Whole electrons as constraints: HBB as the B1–B2 bond stretches, (5e, 7o)

The model geometry is Cs, with these bond lengths in Å: B1–B2 1.65; B2–H 1.20. Angle: H–B2–B1 146°. From there B1–B2 is set to r = 1.65, 3.3, 4.1 and 5.3 Å, the pieces moving rigidly. At each point H is the Coulomb Hamiltonian of 5 electrons in the 7 active orbitals of a ²A″ CASSCF/def2-SVP solution, with 3 inner orbitals (3 a′) kept full. This finite model is defined by its integrals in double precision, and its lower bounds say nothing about the continuum.

The active orbitals are rotated to diagonalize their Löwdin population on one side of the bond, A (B1), assigned to A if that exceeds ½, and made natural within each side. At 5.3 Å, A has orbitals 1, 2, 3 and 4 of these (Cs labels):
1 (a′): B1 2s
2 (a″): B1 2pπ
3 (a′): B1 2p
4 (a′): B1 2p
5 (a′): on B2; B2 2s 72%, B2 2p 27%
6 (a′): B2 2p
7 (a″): B2 2pπ

E(r) is H's lowest doublet eigenvalue, in millihartree (mEh) from −49.753 hartree, and the stretching energy is E(5.3 Å) − E(1.65 Å). Do the density-matrix lower bounds share out fractions of an electron, and what does it buy to forbid that?

Energy bounds are rounded outwards (lower ones down, upper ones up). The gaps and percentages that follow come from the printed numbers, and are rounded up where marked ≤.

⟨H⟩ is linear in the one- and two-electron density matrices (the moments), so its minimum under conditions that every state obeys is a lower bound, here certified in interval arithmetic. The minimizing moments are called the optimum. With annihilators a, occupations n = a†a and their total N, ⟨B†B⟩ ≥ 0 for any linear combination B of monomials aa (D), a†a† (Q) or a†a (G). For aaa (T1) or a†aa (T2), the three-electron terms cancel in ⟨B†B + BB†⟩ ≥ 0. With S_z = S = 1/2, the sum rules are ⟨X(N↑ − 3)⟩ = ⟨X(N↓ − 2)⟩ = ⟨XS₊⟩ = 0 for X = 1 or a†a.

A count K, meaning a sum of occupations with integer coefficients, has integer eigenvalues, so ⟨(K − j)(K − j − 1)⟩ ≥ 0 for every whole j. This cut is linear in the moments. It says that if ⟨K⟩ has the fractional part f, then K's variance is at least f(1 − f), where G only asks for 0.

Full CI gives a numerically exact trial state Ψ, and a stretching energy of 84.122 mEh. Each lower bound below is followed by its gap to the trial energy, as a share of that. N_A counts the active electrons on A, and is listed by its mean and variance (rounded and uncertified). A ! marks a variance that no state could have.
r | E ≤ | N_A in Ψ | E ≥ by DQG | its N_A | E ≥ by DQG+T1+T2 | its N_A
1.65 Å | 0.404 | 2.944, 0.610 | −17.23 (21%) | 2.936, 0.534 | −0.561 (1.1%) | 2.942, 0.602
3.3 Å | 83.743 | 3.018, 0.030 | 79.45 (5.1%) | 3.005, 0.036 | 83.692 (0.061%) | 3.018, 0.030
4.1 Å | 84.036 | 3.003, 0.004 | 82.00 (2.4%) | 2.992, 0.005 ! | 84.029 (0.0083%) | 3.003, 0.004
5.3 Å | 84.526 | 3.000, 0.000 | 82.873 (2.0%) | 2.992, 0.001 ! | 84.524 (≤ 0.0024%) | 3.000, 0.000
So at 5.3 Å, DQG shares the charge between the sides as no state or mixture of states could.

At 5.3 Å, Ψ has the leading weights |2100200⟩ 0.874, |2100020⟩ 0.035, |2100002⟩ 0.034, |0120200⟩ 0.026 (digits are occupations), and the mean occupations 1.89, 1.00, 0.06, 0.06, 1.85, 0.07, 0.07. The DQG optimum has 1.87, 0.97, 0.07, 0.07, 1.85, 0.08, 0.08. A search over coefficients 0 and ±1 now adds, at first one at a time, cuts that are violated by over 0.001 (n with no arrow counts both spins). Each line describes the optimum under the cuts above it, only the first few are shown, and a sum marked ≈ was taken before rounding. From DQG, each line's cut is the best of up to six tried, except an opening one for N_A.

From DQG, where E ≥ 82.873:
K = N_A = n₁ + n₂ + n₃ + n₄ has the mean 2.9920 and the variance 0.0011, below 0.9920×0.0080 = 0.0079 (in Ψ, 3.0001 and 0.0002). Imposing ⟨(K − 2)(K − 3)⟩ ≥ 0 gives E ≥ 82.928, with 3.3% of the gap closed.
K = n₃↓ + n₅ + n₆ + n₇ − n₃↑ − n₄↓ has the mean 1.959 and the variance 0.022, below 0.959×0.041 = 0.039 (in Ψ, 1.972 and 0.028). Imposing ⟨(K − 1)(K − 2)⟩ ≥ 0 gives E ≥ 83.158, with 17% of the gap closed so far.
K = n₄↓ + n₅ + n₆ + n₇ − n₃↓ − n₄↑ has the mean 1.958 and the variance 0.025, below 0.958×0.042 = 0.040 (in Ψ, 1.971 and 0.028). Imposing ⟨(K − 1)(K − 2)⟩ ≥ 0 gives E ≥ 83.364, with 30% of the gap closed so far.
K = n₁↓ + n₂ + n₃↑ − n₁↑ − n₃↓ has the mean 0.985 and the variance 0.004, below 0.985×0.015 = 0.015 (in Ψ, 1.000 and 0.000). Imposing ⟨K(K − 1)⟩ ≥ 0 gives E ≥ 83.391, with 31% of the gap closed so far.
K = n₁ + n₂ + n₃ + n₄ − n₅ − n₆↑ − n₇↓ has the mean 1.0746 and the variance 0.0612, below 0.0746×0.9254 = 0.0690 (in Ψ, 1.0734 and 0.0683). Imposing ⟨(K − 1)(K − 2)⟩ ≥ 0 gives E ≥ 83.487, with 37% of the gap closed so far.

At 3.3 Å, the orbitals are 1 [B1 2s, a′], 2 [B1 2pπ, a″], 3 [B1 2p, a′], 4 [B1 2p, a′], 5 [on B2, a′], 6 [B2 2p, a′] and 7 [B2 2pπ, a″], with the first 4 on A. Ψ has the leading weights |2100200⟩ 0.846, |2100020⟩ 0.033, |2100002⟩ 0.033, |0102200⟩ 0.026, and the mean occupations 1.88, 1.00, 0.08, 0.06, 1.83, 0.07, 0.07. The DQG optimum has 1.87, 0.94, 0.12, 0.09, 1.81, 0.09, 0.09.

From DQG, where E ≥ 79.45:
K = n₂↑ + n₄↑ + n₇↑ − n₄↓ − n₇↓ has the mean 0.964 and the variance 0.015, below 0.964×0.036 = 0.035 (in Ψ, 0.999 and 0.002). Imposing ⟨K(K − 1)⟩ ≥ 0 gives E ≥ 79.50, with 1.2% of the gap closed.
K = n₃↓ + n₄↑ − n₄↓ has the mean 0.065 and the variance 0.047, below 0.065×0.935 = 0.061 (in Ψ, 0.039 and 0.038). Imposing ⟨K(K − 1)⟩ ≥ 0 gives E ≥ 79.56, with 2.6% of the gap closed so far.
K = n₃↑ + n₄↑ + n₅↑ − n₃↓ − n₄↓ − n₅↓ has the mean 0.047 and the variance 0.031, below 0.047×0.953 = 0.045 (in Ψ, 0.001 and 0.003). Imposing ⟨K(K − 1)⟩ ≥ 0 gives E ≥ 79.57, with 2.8% of the gap closed so far.
K = n₁↑ + n₃↑ + n₄↓ has the mean 1.0369 and the variance 0.0317, below 0.0369×0.9631 = 0.0355 (in Ψ, 1.0130 and 0.0158). Imposing ⟨(K − 1)(K − 2)⟩ ≥ 0 gives E ≥ 79.59, with 3.3% of the gap closed so far.

The lower bounds after up to 86 such cuts each (at most 12 a round), with the share of each gap that the cut for N_A alone closes, and that all of them close (– if the search found none violated by over 0.001 at the start, or there was no gap):
r | DQG and cuts | N_A alone | all cuts | DQG+T1+T2 and cuts | N_A alone | all cuts
1.65 Å | −17.23 (21%) | – | – | −0.561 (1.1%) | – | –
3.3 Å | 79.61 (4.9%) | – | 3.7% | 83.692 (0.061%) | – | –
4.1 Å | 82.479 (1.9%) | 0.5% (E ≥ 82.01) | 24% | 84.029 (0.0083%) | – | –
5.3 Å | 83.699 (0.98%) | 3.3% (E ≥ 82.928) | 50% | 84.524 (≤ 0.0024%) | – | –

At 5.3 Å, DQG with cuts (54 s, the whole search included) is still looser than DQG+T1+T2 without (15 s). In this orbital space the stretching energy is at least 82.873 − 0.404 = 82.469 mEh by DQG, and at least 84.524 − 0.404 = 84.12 by DQG+T1+T2.